Delsarte–Yudin and Cohn–Woo three-point bounds for 11 particles on the sphere S³ with the Coulomb repulsion 1/r

N = 11 classical particles lie on the unit sphere in ℝ⁴, and r is the chord between two. The energy E sums 1/r over all 55 pairs, and E₀ is its minimum.

Bounds are rounded outwards (lower ones down, upper ones up). The percentages that pairs and triples leave or close come from the printed bounds, and shares of the slack are rounded so that they add up.

With t = x·y = 1 − r²/2, a pair has f(t) = 1/(2 − 2t)^(1/2). The zonal polynomials of S³ are P₁ = t, P₂ = (4t² − 1)/3, P₃ = 2t³ − t, P₄ = (16t⁴ − 12t² + 1)/5, … By the addition theorem, each structure factor S_k = 1 + (2/11) Σ_pairs P_k(t) is a sum of squares. For h = Σ c_k P_k,
E = 60.5 c₀ − 5.5 h(1) + Σ_pairs (f − h) + 5.5 Σ_(k≥1) c_k S_k,
so E₀ ≥ 60.5 c₀ − 5.5 h(1) if h ≤ f and c₁, c₂, … ≥ 0.

Where should h touch f? The uniform moments are ⟨t^j⟩ = 0, 1/4, 0, 1/8, … If S₁ to S_m vanished, a particle's 10 partners would have Σ t^j = 11⟨t^j⟩ − 1 = −1, 7/4, −1, 3/8, … up to j = m. Rule m, the Gauss or Radau quadrature for these sums, puts w partners at each root t of a polynomial. As f's derivatives are nonnegative, its Hermite interpolant there is an h ≤ f. Each has c_k ≥ 0, and proves E₀ ≥ 5.5 Σ w f. The last column is the rule's own 1 + Σ w P_(m+1)(t), which no real configuration can make negative. All entries are calculated from the unrounded t and w.
m | polynomial | t (w) | f(t) | lower bound | S_(m+1)
1 | 10t + 1 | −1/10 (10) | 0.6742 | 37.08 | −2.2
2 | (t + 1)(12t − 1) | −1 (1.69), 1/12 (8.31) | 0.5000, 0.7385 | 38.399 | −1.4
3 | 8t² + 4t − 1 | −0.683 (3.27), 0.183 (6.73) | 0.5451, 0.7823 | 38.7626 | 1.1
At m = 4, the rule has a root outside (−1, 1). Rule 3 has S₅ = 2.8, S₆ = 0.39, S₇ = 0, S₈ = 1.4, S₉ = 1.2, and nothing negative up to k = 16, so by duality those degrees add nothing.

For an explicit h of degree 3, round the nodes to −0.7, −0.7, 0.2, 0.2 (doubled where h is tangent). Calculated unrounded and shown to 6 decimals, f's divided differences are
order 0: 0.542326, 0.542326, 0.790569, 0.790569
order 1: 0.159508, 0.275826, 0.494106
order 2: 0.129242, 0.242533
order 3: 0.125879
h = 0.542326 + 0.159508(t + 0.7) + 0.129242(t + 0.7)² + 0.125879(t + 0.7)²(t − 0.2)
= 0.704974 + 0.366882t + 0.280297t² + 0.125879t³
= 0.775048 + 0.429821 P₁ + 0.210223 P₂ + 0.062939 P₃.
Here f − h = (t + 0.7)²(t − 0.2)² f⁽⁴⁾(ξ)/24 ≥ 0, h(1) = 1.47803 and E₀ ≥ 38.761.

Could real particles follow rule 3? Call its shells A, B. The polynomials ℓ_a = Σ ℓ_ak P_k that are 1 on shell a and 0 on the others are 0.2113 − 1.1547 P₁, 0.7887 + 1.1547 P₁. Sums of their products would be uniform averages, so a pair in shell c, at t, would carry 11 Σ ℓ_ak ℓ_bk P_k(t)/n_k − ℓ_a(1)δ_bc − ℓ_b(1)δ_ac triangles with the other sides a and b, where n_k = 1, 4 counts harmonics. The table uses the unrounded t and ℓ.
ab on c | Gram determinant | count
AA on A | −1.037 | −0.126
AB on A | 0.204 | 2.394
BB on A | 0.421 | 4.338
AA on B | 0.204 | 1.162
AB on B | 0.421 | 2.106
BB on B | 0.912 | 3.626
The count is negative for AA on A. About one particle, each of its B partners would see others at azimuthal cosines −0.741 (×2.106), 0.155 (×3.626), so (from the unrounded values) their structure factors on S² would start 0, 0, 0.39, 1.28, 2.8, −0.14, first negative at k = 6.

For three distinct particles x, y, z let u = x·y, v = x·z, p = y·z − uv and q = (1 − u²)(1 − v²). The zonal polynomials of the azimuths about x become Q₀ = 1, Q₁ = p, Q₂ = (3p² − q)/2, Q₃ = (5p³ − 3pq)/2, Q₄ = (35p⁴ − 30p²q + 3q²)/8, Q₅ = (63p⁵ − 70p³q + 15pq²)/8, … Averaged over triples, M_k[i, j] = 9⟨u^i v^j Q_k⟩ + ⟨u^(i+j) (1 − u²)^k⟩ is positive semidefinite, by the same addition theorem, and the Gram determinant requires q ≥ p². A semidefinite program adds this up to total degree D, and interval arithmetic verifies its bound.
D | moments | nearest shells t (w) with w > 0.06, uncertified | lower bound | seconds
6 | 22 | −1 (0.1), −0.68 (2.9), −0.17 (0.8), 0.2 (6.2) | 38.7828 | 0.1
8 | 40 | −0.68 (3.2), −0.32 (0.3), 0.14 (3), 0.24 (3.5) | 38.8135 | 0.2
10 | 66 | −0.71 (1.8), −0.61 (1.5), −0.04 (0.6), 0.21 (6) | 38.8143 | 0.4
12 | 101 | −0.74 (1.6), −0.6 (1.7), −0.2 (0.4), 0.17 (3.7), 0.25 (2.6) | 38.8177 | 2.4
14 | 146 | …, −0.67 (1.6), −0.41 (1), −0.06 (0.3), 0.18 (4.7), 0.27 (1.5) | 38.8199 | 11
16 | 203 | …, −0.48 (1), −0.25 (0.3), 0.13 (1.6), 0.22 (4.6), 0.34 (0.1) | 38.8204 | 32

The best of 1000 numerical descents has, numerically, 6 kinds of site (2 + 2 + 2 + 2 + 2 + 1), with t from −0.813 to 0.343. Its verified energy gives 38.8204 ≤ E₀ ≤ 38.8507. Random positions average 46.685, so the correlation energy (the amount that the upper bound saves) is 7.834. Pairs alone leave 1.1% of the correlation energy. Triples close 22.9% of that at D = 6, 57.8% at D = 8, 58.7% at D = 10, 62.5% at D = 12, 65.0% at D = 14 and 65.6% at D = 16, leaving 0.39%.

At D = 8 the gain over pairs (uncertified) falls to 84% without M₀, 38% without M₁ and 67% without M₂. It stays above 95% without any one of q ≥ p², M₃ and M₄. At D = 16, S₁ to S₅ are 0, 0.0023, 0.087, 1.1, 2.4 in the relaxed optimum (where 0 means under 10⁻⁴) and 4.1×10⁻⁸, 0.010, 0.0028, 1.5, 1.9 in the trial. On the trial, the certificate's slack comes from penalized triangles (40%), M₄ (21%), M₅ (16%), M₂ (12%), M₁ (6%) and smaller terms (5%). No pair's slack can exceed the gap, so interval bounds on it show that a ground state has every r ≥ 0.41.